A rational local energy for an oscillator with a non-polynomial term in three dimensions

(a) A particle in three dimensions has H = −∇² + V with V = 9r² + 1/(1 + r²) (ħ²/2m = 1). E₀ is its lowest energy with angular momentum ℓ = 1. Bound E₀ by Barta's inequality, with a polynomial factor in the positive function, and by a trial state.
(b) As in (a), with V = 9r² + 16/(1 + r²).

Bounds are rounded outwards (lower ones down, upper ones up). Gaps and percentages come from the rounded numbers as printed.

(a) Writing ψ = rYf(r), with Y a spherical harmonic, makes f a radial function in 5 dimensions, with ∇²f = f″ + 4f′/r and weight r⁴. Put y = 1/(1 + r²) ∈ (0, 1], so that y′ = −2ry², r² = 1/y − 1 and V = 9/y − 9 + y.

If f > 0 and U = Hf/f, the energy of any gf is ∫f²(g′² + Ug²) with the same weight, so E₀ ≥ inf U.

Take f = φ = y². Then
  f′/φ = −4ry
  ∇²f/φ = 4y − 24y²
  U = 9/y − 9 − 3y + 24y²
  y(U − 77/6) = 9 − 131y/6 − 3y² + 24y³ = 24y(y − 7/12)² + 25(y − 3/5)² ≥ 0
so E₀ ≥ 77/6 > 12.83.

Take f = (1 − y/2)φ with φ = y^(5/2). Then
  f′/φ = r(7y²/2 − 5y)
  ∇²f/φ = 10y − 49y² + 63y³/2
  U = (9/y − 27/2 − 9y/2 + 97y²/2 − 63y³/2)/(1 − y/2)
  y(2 − y)(U − 269/20) = 18 − 539y/10 + 89y²/20 + 97y³ − 63y⁴ = (y − 7/12)²[(1 − y)(79/2 + 63y) + 3073/240] + (y − 7/16)² + 23/2160 ≥ 0
so E₀ ≥ 269/20 = 13.45.

Take f = (1 − 13y/8 + 3y²/4)φ with φ = y^(15/4). It is positive, as 1 − 13y/8 + 3y²/4 = (1 − y)(7/8 − 3y/4) + 1/8. Then
  f′/φ = r(−15y/2 + 247y²/16 − 69y³/8)
  ∇²f/φ = 135y/4 − 5491y²/32 + 8027y³/32 − 1863y⁴/16
  U = (9/y − 189/8 − 91y/8 + 5223y²/32 − 8003y³/32 + 1863y⁴/16)/(1 − 13y/8 + 3y²/4)
  y(8 − 13y + 6y²)(U − 29/2) = 72 − 305y + 195y²/2 + 4875y³/4 − 8003y⁴/4 + 1863y⁵/2 = (y − 4/5)²[(y − 1/2)²(8423/20 + 1863y/2) + (63317/11000 − 1139y/200)] + (2401/880)(y − 716/1225)² ≥ 0
so E₀ ≥ 29/2 = 14.5.

Upper bound. The mean energy of any trial state is at least E₀. The state f = y^a has ⟨yⁿ⁺¹⟩/⟨yⁿ⟩ = (4a + 2n − 5)/(2(2a + n)), and kinetic energy 5a(4a − 5)/(2(2a + 1)). So ⟨H⟩ = 5a(4a − 5)/(2(2a + 1)) + 18(2a − 1)/(4a − 7) − 9 + (4a − 5)/(4a), which has a minimum near a = 3.28, and a = 3 gives E₀ ≤ 15/2 + 18 − 9 + 7/12 = 205/12 < 17.09.

A more flexible state does better. Take f = (1 − 4y/5)φ with φ = y⁴, so that f′/φ = r(8y² − 8y). Averaging over the normalized φ², ⟨yⁿ⁺¹⟩/⟨yⁿ⟩ = (2n + 11)/(2(n + 8)), so ⟨1/y⟩ = 14/9, ⟨y⟩ = 11/16, ⟨y²⟩ = 143/288, ⟨y³⟩ = 143/384 and ⟨y⁴⟩ = 221/768. Then
  norm = ⟨1 − 8y/5 + 16y²/25⟩ = 1 − 11/10 + 143/450 = 49/225
  kinetic = ⟨64y − 192y² + 192y³ − 64y⁴⟩ = 44 − 286/3 + 143/2 − 221/12 = 7/4
  potential = ⟨9/y − 117/5 + 529y/25 − 184y²/25 + 16y³/25⟩ = 14 − 117/5 + 5819/400 − 3289/900 + 143/600 = 6233/3600
and E₀ ≤ (7/4 + 6233/3600)/(49/225) = 12533/784 < 15.99.

So 14.50 ≤ E₀ ≤ 15.99, a gap of 10% of the height above the bottom of the well (14.6). Numerically (uncertified) E₀ ≈ 15.584. On the same scale the lower bounds 12.83, 13.45 and 14.50 miss it by 19%, 15% and 7.4%, and the upper bounds 17.09 and 15.99 by 10% and 2.8%.

(b) Put y = 1/(1 + r²) ∈ (0, 1], so that y′ = −2ry², r² = 1/y − 1 and V = 9/y − 9 + 16y.

Take f = φ = y². Then
  f′/φ = −4ry
  ∇²f/φ = 4y − 24y²
  U = 9/y − 9 + 12y + 24y²
  y(U − 21) = 9 − 30y + 12y² + 24y³ = (y − 1/2)²(36 + 24y) ≥ 0
so E₀ ≥ 21.

Take f = (1 − 17y/10 + 4y²/5)φ with φ = y^(17/5). It is positive, as 1 − 17y/10 + 4y²/5 = (4/5)(y − 17/16)² + 31/320. Then
  f′/φ = r(−34y/5 + 374y²/25 − 216y³/25)
  ∇²f/φ = 646y/25 − 18326y²/125 + 5724y³/25 − 13824y⁴/125
  U = (9/y − 243/10 + 633y/50 + 14026y²/125 − 5404y³/25 + 13824y⁴/125)/(1 − 17y/10 + 4y²/5)
  y(10 − 17y + 8y²)(U − 67/3) = 90 − 1399y/3 + 7594y²/15 + 70756y³/75 − 10808y⁴/5 + 27648y⁵/25 = (y − 5/6)²[(y − 5/12)²(1736/5 + 27648y/25) + 256(y − 403/800)² + 54107/67500] + (6241/675)(y − 245/474)² ≥ 0
so E₀ ≥ 67/3 > 22.33.

Upper bound. The state f = y^a has ⟨yⁿ⁺¹⟩/⟨yⁿ⟩ = (4a + 2n − 5)/(2(2a + n)), and kinetic energy 5a(4a − 5)/(2(2a + 1)). So ⟨H⟩ = 5a(4a − 5)/(2(2a + 1)) + 18(2a − 1)/(4a − 7) − 9 + 4(4a − 5)/a, which has a minimum near a = 3.03, and a = 3 gives E₀ ≤ 15/2 + 18 − 9 + 28/3 = 155/6 < 25.84.

A more flexible state does better. Take f = (1 − y)φ with φ = y⁴, so that f′/φ = r(10y² − 8y). Averaging over the normalized φ², ⟨yⁿ⁺¹⟩/⟨yⁿ⟩ = (2n + 11)/(2(n + 8)), so ⟨1/y⟩ = 14/9, ⟨y⟩ = 11/16, ⟨y²⟩ = 143/288, ⟨y³⟩ = 143/384 and ⟨y⁴⟩ = 221/768. Then
  norm = ⟨1 − 2y + y²⟩ = 1 − 11/8 + 143/288 = 35/288
  kinetic = ⟨64y − 224y² + 260y³ − 100y⁴⟩ = 44 − 1001/9 + 9295/96 − 5525/192 = 475/576
  potential = ⟨9/y − 27 + 43y − 41y² + 16y³⟩ = 14 − 27 + 473/16 − 5863/288 + 143/24 = 623/288
and E₀ ≤ (475/576 + 623/288)/(35/288) = 1721/70 < 24.59.

So 22.33 ≤ E₀ ≤ 24.59, a gap of 25% of the height above the bottom of the well (8.91). Numerically (uncertified) E₀ ≈ 23.908. On the same scale the lower bounds 21.00 and 22.33 miss it by 33% and 18%, and the upper bounds 25.84 and 24.59 by 22% and 7.7%.